Ground-state energy of soft matter in 3 dimensions with the double-Gaussian potential exp(−r²) − 0.5 exp(−4r²)

Identical classical particles lie in 3 dimensions at mean density 1, with the pair energy v(r) = exp(−r²) − 0.5 exp(−4r²). They may coincide. Bound e₀, the infimum of the energy per particle e over all periodic configurations, with any cell and any number of particles in it.

Bounds are rounded outwards (lower ones down, upper ones up). Unless stated otherwise, gaps come from the printed bounds.

Poisson summation gives, for any smooth and rapidly falling radial h,
e = [ĥ(0) − h(0)]/2 + ½ Σ n (v − h)(r) + ½ Σ m ĥ(k),
where n is the mean number of partners at distance r, m ≥ 0 is the Bragg intensity at |k| > 0 (1 for each reciprocal vector of a lattice), and transforms use exp(−2πik·x). The first term is Cohn and Kumar's bound if h ≤ v and ĥ ≥ 0. Numerically v̂(0) = 5.2203, and v̂ dips to −0.065 at k = 0.75, so h = v isn't allowed. The bcc crystal has its first Bragg shell at 1.122, and putting that at the dip would take (1.122/0.75)³ = 3.3 particles per site.

The best trial crystal from a wider scan, and four of its rivals, with each pair on a site costing v(0) = 0.5. Both v and e use the unrounded r, and e covers all shells, with the tail bounded.
crystal | per site | first three r (n) on other sites | v(r) | e, at most
bcc | 5 | 1.866 (40), 2.154 (30), 3.047 (60) | 0.0308, 0.00964, 9.30×10⁻⁵ | 1.7631
fcc | 5 | 1.919 (60), 2.714 (30), 3.324 (120) | 0.0251, 0.000631, 1.59×10⁻⁵ | 1.7641
ideal hcp | 5 | 1.919 (60), 2.714 (30), 3.134 (10) | 0.0251, 0.000631, 5.41×10⁻⁵ | 1.7642
bcc | 4 | 1.732 (32), 2 (24), 2.828 (48) | 0.0498, 0.0183, 0.000335 | 1.7753
fcc | 4 | 1.782 (48), 2.52 (24), 3.086 (96) | 0.0418, 0.00175, 7.30×10⁻⁵ | 1.7778

A certificate of degree 3. With x = 0.3πr² and y = πk²/0.3, the transform takes x, x², x³ times e⁻ˣ to 1.5 − y, 3.75 − 5y + y², 13.125 − 26.25y + 10.5y² − y³ times 0.3^(−3/2) e⁻ʸ. So
h = (0.4998 + 0.1163x + 0.02253x² − 0.008765x³) e⁻ˣ has
ĥ = 0.3^(−3/2) (0.643696875 + 0.00113125y − 0.0695025y² + 0.008765y³) e⁻ʸ.
Interval arithmetic proves h ≤ v and ĥ ≥ 0. It's nearly tight at r = 0 (v = 0.5000, h = 0.4998), r = 1.93 (v = 0.02412, h = 0.02410) and k = 0.71 (ĥ = 7.0×10⁻⁵). With ĥ(0) = 3.9174 it gives e₀ ≥ 1.708.

Higher degrees, verified in the same way, with the best of five widths. Gaps are relative to the correlation energy, 0.8471, by which the upper bound undercuts the 2.6102 of uncorrelated particles. The shells (uncertified) are the first with a weight over 0.001 in the relaxed optimum, the cheapest n, m ≥ 0 that obey Poisson's formula to that degree. No configuration need have them.
degree | x/πr² | r (n) | k (m) | lower bound | gap | seconds (for that width)
3 | 0.3 | 0 (3.53), 1.933 (69.6) | 0.712 (16.5) | 1.7103 | 6.2% | 0.04
7 | 0.3 | 0 (3.71), 1.919 (64.2), 3.246 (170) | 0.683 (13.7), 1.187 (53.9) | 1.7364 | 3.2% | 0.06
15 | 0.5 | 0 (3.73), 1.917 (63.4), 3.147 (121) | 0.68 (13.4), 1.116 (25.4) | 1.7392 | 2.8% | 0.1
27 | 0.5 | 0 (3.73), 1.917 (63.4), 3.141 (118) | 0.68 (13.4), 1.115 (24.9) | 1.7393 | 2.8% | 0.1
41 | 0.8 | 0 (3.73), 1.917 (63.4), 3.141 (118) | 0.68 (13.4), 1.114 (24.9) | 1.7393 | 2.8% | 0.3
So 1.7393 ≤ e₀ ≤ 1.7631.

The gap, from unrounded values, shell by shell in the best trial state:
shell | n or m | share of gap
r = 0 | 4 | under 0.1%
r = 1.866 | 40 | 6.9%
r = 2.154 | 30 | 40.1%
k = 0.656 | 12 | 21.2%
k = 0.928 | 6 | 29.3%
k = 1.137 | 24 | 0.3%
Farther shells supply 2.2%.

The last h also proves e₀ ≥ 1.9893ρ − 0.25 at every density ρ. If no two particles are closer than r₀, h ≤ v is only needed beyond it, and degree 41 gives e ≥ 1.7457 for r₀ = 0.05 and e ≥ 1.7643 for r₀ = 0.1. So no configuration that keeps all particles 0.1 apart can reach e₀.